Bounds on BHeH⁶⁺ (line with spacings R and 3R/2, R = 1 bohr) carried over from other molecules

Two electrons move in the continuum around fixed nuclei: B, H and He lie on a line in that order, with spacings R and 3R/2, where R = 1. In atomic units Ĥ = h₁ + h₂ + 1/r₁₂, with h = −∇²/2 − 5/r_B − 1/r_H − 2/r_He. Energies omit the nuclear repulsion, 5/1 + 2/1.5 + 10/2.5 ≈ 10.333. The point group is C∞v, of whose rotations about the z axis only multiples of 45° are used to sort the states. How well do certified results for other charges and sizes bound the energy E of its lowest singlet and triplet, with no new integral?

Bounds are rounded outwards (lower ones down, upper ones up), with L/κ and its weighted sum rounded down. Percentages come from the printed numbers.

Let another molecule have the certified lower bound L, and fit on some of these centres when enlarged κ times. Scaling gives κT − ΣZ/r + 1/r₁₂ ≥ L/κ with its charges Z, where T is the kinetic energy. From a library of solved molecules of comparable charge and size, a linear program picks some, with weights w that use no more repulsion than Ĥ has (Σw ≤ 1), and leave a share t = 1 − Σwκ ≥ 0 of T. If charges totalling z are missing once w is rounded down, they and tT are bounded like a hydrogenic atom, which costs z²/t for singlets and 5z²/(8t) for triplets. Then E is at least Σ wL/κ less that cost. Each row names a molecule, its charges and the centres that it is put on, and κ is the first two centres' distance here over that in the molecule (rounded up if irrational). The linear program is run with molecules of up to two and then three centres, and a run is left out if it closes under a tenth of the remaining gap to the direct upper bound below.

singlets of diatomics | L | κ | Z at B | Z at H | Z at He | L/κ | w
BLi⁶⁺ (5, 3) on B, H | −28.180 | 1/1 = 1 | 5 | 3 | 0 | −28.180 | 1/3
BLi⁶⁺ (5, 3) on B, He | −24.434 | 2.5/2.5 = 1 | 5 | 0 | 3 | −24.434 | 2/3
weighted sum |  | 1 | 5 | 1 | 2 | −25.6827 | 1

No charge is missing, so E ≥ −25.6827. From above, the library's best singlet trial function for this shape, that of BH₂⁵⁺ (5, 1, 1) on B, H, He, with κ = 1, has T ≤ 21.993, 1/r₁₂ ≤ 2.811 and Σ1/r ≥ 9.363 at B, 2.028 at H and 0.804 at He, so E ≤ 21.993 + (2.811 − 5·9.363 − 2.028 − 2·0.804) ≤ −25.647.

triplets of diatomics | L | κ | Z at B | Z at H | Z at He | L/κ | w
BLi⁶⁺ (5, 3) on B, H | −23.838 | 1/1 = 1 | 5 | 3 | 0 | −23.838 | 1/3
BLi⁶⁺ (5, 3) on B, He | −19.815 | 2.5/2.5 = 1 | 5 | 0 | 3 | −19.815 | 2/3
weighted sum |  | 1 | 5 | 1 | 2 | −21.1560 | 1

No charge is missing, so E ≥ −21.1560.

triplets of up to three centres | L | κ | Z at B | Z at H | Z at He | L/κ | w
BeHe₂⁶⁺ (4, 2, 2) on B, H, He | −16.608 | 1/1 = 1 | 4 | 2 | 2 | −16.608 | 1/3
CH₂⁶⁺ (6, 1, 1) on B, H, He | −24.787 | 1/1 = 1 | 6 | 1 | 1 | −24.787 | 1/3
BLi⁶⁺ (5, 3) on B, He | −19.815 | 2.5/2.5 = 1 | 5 | 0 | 3 | −19.815 | 1/3
weighted sum |  | 1 | 5 | 1 | 2 | −20.4034 | 1

No charge is missing, so E ≥ −20.4034. From above, the library's best triplet trial function for this shape, that of CHeH⁷⁺ (6, 1, 2) on B, H, He, with κ = 1.25, has T ≤ 21.637, 1/r₁₂ ≤ 1.102 and Σ1/r ≥ 7.252 at B, 3.212 at H and 1.426 at He, so E ≤ 21.637/1.25² + (1.102 − 5·7.252 − 3.212 − 2·1.426)/1.25 ≤ −19.129.

Solving this system directly shows the losses. In brackets is each bound's distance from the direct upper bound, relative to the ionization energy (the ion's ground energy, from a separate trial function, less this level's upper bound: −14.307 + 25.650 = 11.343 for ¹Σ⁺, −14.307 + 19.181 = 4.874 for ³Σ⁺):

spin | direct enclosure | direct, without electron repulsion | carried lower bounds | carried upper bound
singlet | [−25.6501755, −25.6501603] | −28.620 (26%) | −25.6827 (0.29%) | −25.647 (0.028%)
triplet | [−19.182505, −19.181718] | −20.117 (19%) | −21.1560 (41%), −20.4034 (25%) | −19.129 (1.1%)

The carried bounds alone put the triplet at least 5.2436 above the singlet.